The critical coupling of a confined well on the line

(a) A particle on the line is kept in |x| < 1, with ∂ψ/∂n = −ψ at |x| = 1. It has H = p² − λv, with ħ = 1 and v = 1 − |x|. Enclose the coupling λ₁ above which it has a negative level.
(b) As in (a), with v = 1 − x².

Bounds are rounded outwards (lower ones down, upper ones up), and β is rounded up. Gaps and percentages come from the rounded numbers as printed.

(a) The lowest state f is even, so work on 0 < x < 1. The wall sets f′(1) = −f(1). Let G invert f ↦ −f″; here Gxⁿ = (n + 3 − xⁿ⁺²)/((n + 1)(n + 2)). Then 1/λ₁ is the top eigenvalue of the positive Birman–Schwinger operator K = Gv. The trace of K is (Gv)(0) = 3/2 − 2/3 = 5/6, so λ₁ ≥ 6/5 = 1.2.

For f > 0 and g = Kf, −g″ = vf, so Barta's inequality and the Rayleigh quotient of g give inf f/g ≤ λ₁ ≤ ∫vfg/∫vg². Integrals use ∫xⁿ = 1/(n + 1) with the weight.

With f = 3 − x², vf = 3 − 3x − x² + x³ and g = (1/60)h, where h = 143 − 90x² + 30x³ + 5x⁴ − 3x⁵.
  (143 − 90x² + 30x³ + 5x⁴ − 3x⁵)(f/g − 180/143) = 7620x²/143 − 5400x³/143 − 900x⁴/143 + 540x⁵/143 = (540/143)x³(x − 5/6)² + x²(7620/143 − 525x/13) ≥ 0
  ∫vfh = 429 − 429/2 − 413/3 + 503/4 + 3 − 24 + 34/7 + 1 − 1/3 = 5239/28
  ∫vh² = 20449 − 20449/2 − 8580 + 8580 + 190 − 7894/3 + 894 + 105 − 995/9 + 25/2 + 39/11 − 3/4 = 3440015/396
So λ₁ ≥ 180/143 > 1.258741 and λ₁ ≤ 60·(5239/28)/(3440015/396) < 1.292340.

By the trace, K's other eigenvalues are at most 5/6 − 4816021/6223932 ≤ 0.06 = β. This f has ∫vf² = 9 − 9/2 − 2 + 3/2 + 1/5 − 1/6 = 121/30, and Temple's inequality for K gives λ₁ ≥ (∫vfg − β∫vf²)/(∫vg² − β∫vfg) = (5239/1680 − 0.06·(121/30))/(688003/285120 − 0.06·(5239/1680)) > 1.292251.

So 1.292251 ≤ λ₁ ≤ 1.292340, a gap of 0.0069% of λ₁ itself. Numerically (uncertified) λ₁ ≈ 1.2922948. On the same scale the lower bounds 1.200000, 1.258741 and 1.292251 miss it by 7.1%, 2.6% and 0.0034%, and the upper by 0.0035%.

(b) The trace of K is (Gv)(0) = 3/2 − 5/12 = 13/12, so λ₁ ≥ 12/13 > 0.923076.

With f = 3 − x², vf = 3 − 4x² + x⁴ and g = (1/30)h, where h = 92 − 45x² + 10x⁴ − x⁶.
  (92 − 45x² + 10x⁴ − x⁶)(f/g − 45/46) = 645x²/46 − 225x⁴/23 + 45x⁶/46 = x²(1 − x²)(405/46 − 45x²/46) + 120x²/23 ≥ 0
  ∫vfh = 276 − 503/3 + 302/5 − 88/7 + 14/9 − 1/11 = 546176/3465
  ∫vh² = 8464 − 16744/3 + 2429 − 707 + 1274/9 − 210/11 + 21/13 − 1/15 = 30429056/6435
So λ₁ ≥ 45/46 > 0.978260 and λ₁ ≤ 30·(546176/3465)/(30429056/6435) < 1.000025.

By the trace, K's other eigenvalues are at most 13/12 − 1664089/1664130 ≤ 0.084 = β. This f has ∫vf² = 9 − 5 + 7/5 − 1/7 = 184/35, and Temple's inequality for K gives λ₁ ≥ (∫vfg − β∫vf²)/(∫vg² − β∫vfg) = (273088/51975 − 0.084·(184/35))/(7607264/1447875 − 0.084·(273088/51975)) > 0.999975.

So 0.999975 ≤ λ₁ ≤ 1.000025, a gap of 0.0050% of λ₁ itself. Numerically (uncertified) λ₁ ≈ 1.0000000. On the same scale the lower bounds 0.923076, 0.978260 and 0.999975 miss it by 7.7%, 2.2% and 0.0025%, and the upper by 0.0025%.